Certifying the spin gap of a C₁₀H₁₀ non-Kekulé diradical with one hexagon in the extended Hubbard model

The molecule is C₁₀H₁₀, with the SMILES [CH2]C(=C)c1ccccc1[CH2]. Its 10 carbons, numbered in that order, have one π orbital each, and the 10 bonds are 1–2–3, 4–5–…–10, 2–4 and 4–9. The Hamiltonian is H = −t Σ hᵢⱼ + U Σ nᵢ↑nᵢ↓ + V Σ (nᵢ − 1)(nⱼ − 1), where hᵢⱼ = Σσ (c†ᵢσ cⱼσ + h.c.) hops along a bond. Here t = 1, U = 3 and V = 0.5 on the bonds, so energies are in units of t.

For 10 π electrons in this finite lattice model, E(S) is the lowest energy with total spin S. Which spin lies lowest, and by how much?

Bounds are rounded outwards (lower ones down, upper ones up). Gaps and ratios come from the rounded numbers.

The Hückel levels are ±2.2672, ±1.6035, ±1.2499, ±0.8524 and 0 (twice), so 10 free electrons leave an open shell, with two in the two orbitals at 0. That level is spanned by |1⟩ − |3⟩ and |1⟩ − |4⟩ + |6⟩ − |8⟩ + 2|10⟩. Atoms 1, 3, 4, 6, 8 and 10 form one sublattice, against four in the other, so Ovchinnikov's rule suggests S = 1. The table has the first four of the six possible spins.

S | multiplets | free electrons | E(S) ≤ (Lanczos vector)
0 | 19,404 | −11.95 | −7.163
1 | 29,700 | −11.95 | −7.234
2 | 12,375 | −10.24 | −6.172
3 | 1,925 | −7.74 | −4.567

The trial states suggest Δ = E(0) − E(1) ≈ 0.071, but a positive lower bound on Δ needs a lower bound on E(0) above −7.234. We minimize ⟨H⟩ over moments for which ⟨A†B⟩ is a positive semidefinite matrix, and verify the dual solution in interval arithmetic. The sector enters as ⟨A†Z⟩ = 0 for Z = Σnᵢ − 10 and the total Sᶻ − S and S⁺, which annihilate a multiplet's top state. Moments are averaged over particle–hole conjugation and the symmetry (1↔3). Rung 0 draws A and B from 1, cᵢσ, nᵢ, nᵢ↑nᵢ↓, cᵢ↑cᵢ↓ and the spins Sᵢ, and each later rung adds a family, all together with adjoints, spin-rotated images and i ↔ j.

rung | added | moments | seconds | E(0) ≥ | E(1) ≥ | Δ ≥ | Δ ≤
0 | – | 177 and 313 | 0.3 | −11.946 | −11.946 | −4.712 | 4.783
1 | nᵢ↓cᵢ↑ on the 10 atoms | 230 and 423 | 0.4 | −8.692 | −8.420 | −1.458 | 1.257
2 | c†c and cc on all 45 pairs (the D, Q and G conditions) | 1178 and 3009 | 39 | −7.445 | −7.399 | −0.211 | 0.236
3 | Sᶻᵢcⱼ↑ + S⁻ᵢcⱼ↓ on the 10 bonds | 1315 and 3272 | 40 | −7.403 | −7.382 | −0.169 | 0.219
4 | nᵢcⱼ↑ on the 10 bonds | 1552 and 3758 | 42 | −7.373 | −7.361 | −0.139 | 0.198
5 | c†ⱼ↓cᵢ↑cᵢ↓ on the 10 bonds | 1889 and 4444 | 54 | −7.349 | −7.342 | −0.115 | 0.179

No rung proves Δ > 0: the last leaves 0.186 between the bounds on E(0), which is 2.6 times the expected gap. The differences of each rung's two lower bounds, −0.272, −0.046, −0.021, −0.012 and −0.007 from rung 1 on, are only estimates, and rungs 1, 2, 3, 4 and 5 have the sign opposite to the trial states'.

Fixing Sᶻ = 0 alone could never prove this order, since the triplet has such a component too. At rung 1 the bound with no condition on the spin is −8.692, against −8.692 for S = 0.

Some uncertified moments at rung 5, beside the symmetry-averaged trial states', are:

moment | S = 0, optimum | S = 0, trial | S = 1, optimum | S = 1, trial
⟨Sᶻ₁⟩ | 0.000 | 0.000 | 0.317 | 0.320
⟨Sᶻ₂⟩ | 0.000 | 0.000 | −0.096 | −0.102
⟨Sᶻ₄⟩ | 0.000 | 0.000 | 0.105 | 0.116
⟨Sᶻ₅⟩ | 0.000 | 0.000 | −0.051 | −0.065
⟨Sᶻ₆⟩ | 0.000 | 0.000 | 0.089 | 0.098
⟨Sᶻ₇⟩ | 0.000 | 0.000 | −0.044 | −0.059
⟨Sᶻ₈⟩ | 0.000 | 0.000 | 0.100 | 0.107
⟨Sᶻ₉⟩ | 0.000 | 0.000 | −0.069 | −0.079
⟨h₁₂⟩ | 1.143 | 1.180 | 1.129 | 1.143
⟨h₂₄⟩ | 0.691 | 0.563 | 0.738 | 0.702
⟨h₄₅⟩ | 1.181 | 1.245 | 1.139 | 1.153
⟨h₄₉⟩ | 0.951 | 0.998 | 0.947 | 0.958
⟨h₅₆⟩ | 1.158 | 1.141 | 1.197 | 1.215
⟨h₆₇⟩ | 1.148 | 1.210 | 1.131 | 1.134
⟨h₇₈⟩ | 1.222 | 1.207 | 1.245 | 1.273
⟨h₈₉⟩ | 1.014 | 1.077 | 1.011 | 1.002
electrons per orbital at −1.2499 | 1.865 | 1.876 | 1.867 | 1.881
electrons per orbital at −0.8524 | 1.826 | 1.845 | 1.818 | 1.837
electrons per orbital at 0.0000 | 1.000 | 1.000 | 1.000 | 1.000
electrons per orbital at 0.8524 | 0.174 | 0.154 | 0.182 | 0.162

For other values of V the first rungs give these lower bounds on Δ.

V | E(1) ≤ | E(0) ≤ | difference | rung 1 | rung 2
0 | −6.672 | −6.601 | 0.071 | −0.831 | −0.266
0.375 | −7.084 | −7.013 | 0.071 | −1.285 | −0.217
0.75 | −7.555 | −7.486 | 0.069 | −1.844 | −0.200
1.5 | −8.778 | −8.719 | 0.059 | −3.484 | −0.200
3 | −15.194 | −15.191 | 0.003 | −5.149 | −1.106